The order of the low levels of LiHe₂⁵⁺ (line with spacings R and 3R/2, R = 1 bohr)

Two electrons move in the continuum around fixed nuclei: He(1), He(2) and Li lie on a line in that order, with spacings R and 3R/2, where R = 1. In atomic units Ĥ = h₁ + h₂ + 1/r₁₂, with h = −∇²/2 − 2/r_He(1) − 2/r_He(2) − 3/r_Li. Energies omit the nuclear repulsion, 4/1 + 6/1.5 + 6/2.5 = 10.4. The point group is C∞v, of whose rotations about the z axis only multiples of 45° are used to sort the states. Levels are numbered 1¹Σ⁺, 2¹Σ⁺, … in each sector. How much of their order can be proved?

Bounds are rounded outwards (lower ones down, upper ones up). Gaps come from the printed numbers.

The states of h below −1.11 are counted by the eigenvalues above 1 of its Birman–Schwinger kernel. Expanding that in 1950 Sturmians, with a bound on the rest, shows that eigenvalue number 32 is at most 0.982, so there are only 31: 11×σ + 6×π + 3×δ + φ. Gaussian orbitals |i⟩ approximate those, and 2×π + 3×σ more allow for correlation. Bounds on their residuals prove h ≥ Σ eᵢ|i⟩⟨i| − 1.11(1 − P), where P projects on all 38. These are the main ones used below, with their radius about the centre of charge, their mean inverse distance from each kind of centre (which shows where they sit) and their e:

orbital | √⟨r²⟩ | ⟨1/r_He(1)⟩ | ⟨1/r_He(2)⟩ | ⟨1/r_Li⟩ | e
1σ | 1.17 | 0.48 | 0.86 | 2.69 | −6.734
2σ | 1.06 | 1.37 | 1.83 | 0.87 | −5.954
3σ | 1.38 | 1.69 | 1.26 | 0.68 | −4.220
1π | 1.46 | 0.62 | 0.84 | 0.70 | −3.317
4σ | 1.9 | 0.54 | 0.80 | 0.68 | −2.747

Without repulsion a configuration has its bare energy, the sum of its e. A state with an electron outside P is only known to lie above −6.734 − 1.11 = −7.844, a ceiling on every bound from these orbitals. Bazley's projection restores part of the repulsion: by Cauchy–Schwarz, 1/r₁₂ is at least the operator that is (Q r₁₂ Q)⁻¹ on a set Q of configurations and 0 elsewhere, so that replacement lowers every level. Here Q holds all 1444 products, and the true Ĥ in the same space gives upper bounds (25 s). Each gap is relative to the level's distance below the one-electron ion at −6.733.

level | leading configuration (uncertified) | its bare energy | lower | upper | gap
1¹Σ⁺ | (1σ)² 56% | −6.734 − 6.734 = −13.468 | −12.341 | −12.303 | 0.68%
1³Σ⁺ | 1σ 2σ 99% | −6.734 − 5.954 = −12.688 | −12.118 | −12.108 | 0.19%
2¹Σ⁺ | 1σ 2σ 52% | −6.734 − 5.954 = −12.688 | −11.628 | −11.489 | 2.9%
3¹Σ⁺ | (2σ)² 93% | −5.954 − 5.954 = −11.908 | −10.816 | −10.712 | 2.6%
2³Σ⁺ | 1σ 3σ 98% | −6.734 − 4.220 = −10.954 | −10.389 | −10.368 | 0.58%
4¹Σ⁺ | 1σ 3σ 89% | −6.734 − 4.220 = −10.954 | −10.272 | −10.203 | 2.0%
3³Σ⁺ | 2σ 3σ 98% | −5.954 − 4.220 = −10.174 | −9.452 | −9.405 | 1.8%
1³Π | 1σ 1π 95% | −6.734 − 3.317 = −10.051 | −9.445 | −9.431 | 0.52%
1¹Π | 1σ 1π 91% | −6.734 − 3.317 = −10.051 | −9.406 | −9.384 | 0.83%
5¹Σ⁺ | 2σ 3σ 72% | −5.954 − 4.220 = −10.174 | −9.118 | −8.977 | 6.3%
4³Σ⁺ | 1σ 4σ 95% | −6.734 − 2.747 = −9.481 | −8.956 | −8.944 | 0.54%

The same calculation puts every other level at −8.914 or above, so exactly 5·1 + 1·2 + 4·3 + 1·6 = 25 states lie lower, counting each level's spin and spatial degeneracy. The proved order is 1¹Σ⁺ < 1³Σ⁺ < 2¹Σ⁺ < 3¹Σ⁺ < 2³Σ⁺ < 4¹Σ⁺ < {3³Σ⁺, 1³Π, 1¹Π} < 5¹Σ⁺ < 4³Σ⁺, with chains of overlapping enclosures in braces. Within braces, 1³Π lies below 1¹Π. Repulsion puts 1¹Π below 5¹Σ⁺, although 1σ 1π starts 0.123 above 2σ 3σ.

Separate Temple–Lehmann bounds with correlated Gaussians narrow 1¹Σ⁺ to [−12.306647, −12.306347], 1³Σ⁺ to [−12.1094190, −12.1093589], 2¹Σ⁺ to [−11.50327, −11.50254], 3¹Σ⁺ to [−10.7274, −10.7249] and 4¹Σ⁺ to [−10.2155, −10.2120].

Where one configuration makes up at least half of both a triplet and a singlet of the same symmetry, the best of these enclosures test Hund's rule. The means are those of the pure configuration in each spin:

configuration | levels | ⟨r₁₂⟩ | ⟨1/r₁₂⟩ | singlet − triplet | lower level
1σ 2σ | 1³Σ⁺, 2¹Σ⁺ | 1.89, 1.53 | 0.590, 0.991 | [0.6060889, 0.6068790] | triplet
1σ 3σ | 2³Σ⁺, 4¹Σ⁺ | 2.03, 1.96 | 0.595, 0.757 | [0.1525, 0.1770] | triplet
2σ 3σ | 3³Σ⁺, 5¹Σ⁺ | 1.57, 1.10 | 0.772, 1.29 | [0.287, 0.475] | triplet
1σ 1π | 1³Π, 1¹Π | 1.78, 1.68 | 0.661, 0.757 | [0.025, 0.061] | triplet